Onsager's bound for 19 ions in a round harmonic trap

19 classical point ions move in three dimensions, each of charge q = 1. A pair at distance r has the energy qq′/r, and the trap gives each particle ρ²/2, where ρ is its distance from the centre. Enclose the lowest energy E₀.

Bounds are rounded outwards (lower ones down, upper ones up). Gaps come from the printed bounds.

Onsager's idea is to smear each charge over a ball of radius a. By Newton's theorem that can only lower the repulsions, and it adds the self-energy 3q²/(5a). The result is a charged fluid, whose energy is convex in its density, so it can't lie below the fluid's equilibrium.

The fluid. A layer that encloses the charge y balances at ρ³ = y, and adds (3/2)(y²)^(1/3) per unit charge, whose integral is 0.9(y⁵)^(1/3). Here y runs from 0 to 19, so ρ runs from 0 to 2.6684 and the energy is 121.758.

Smearing also raises a particle's trap energy by (3/10)qa². The two costs are least at a³ = q, when the ball has the fluid's density, and then total 0.9q²/a. So a = 1, and with the unrounded a each particle costs 0.9. Subtracting 17.100 gives E₀ ≥ 104.658.

The best of 300 numerical descents gives 104.658 ≤ E₀ ≤ 105.022. Its particles lie at these ρ:
fluid | crystal | 2a | median distance to the nearest particle
0.00–2.67 | 1 at 0.00, 18 at 1.97–1.98 | 2.00 | 1.59

Overlapping balls account for 14.8% of the gap (uncertified, from unrounded values): 58 pairs within 2.00, the closest at 1.59. The rest is the smeared crystal's energy above the fluid's. Relative to the correlation energy, 16.74, by which the crystal undercuts the 121.758 of the fluid, the gap is 2.2%. Other shapes, each at its best size, do no better:
smearing | lower bound | gap
hollow spheres | 103.80 | 7.3%
Gaussian clouds | 104.078 | 5.6%

By the virial theorem the trap holds a third of E₀, so in any ground state its energy is between 34.886 and 35.008, and the root-mean-square ρ between 1.9163 and 1.9197.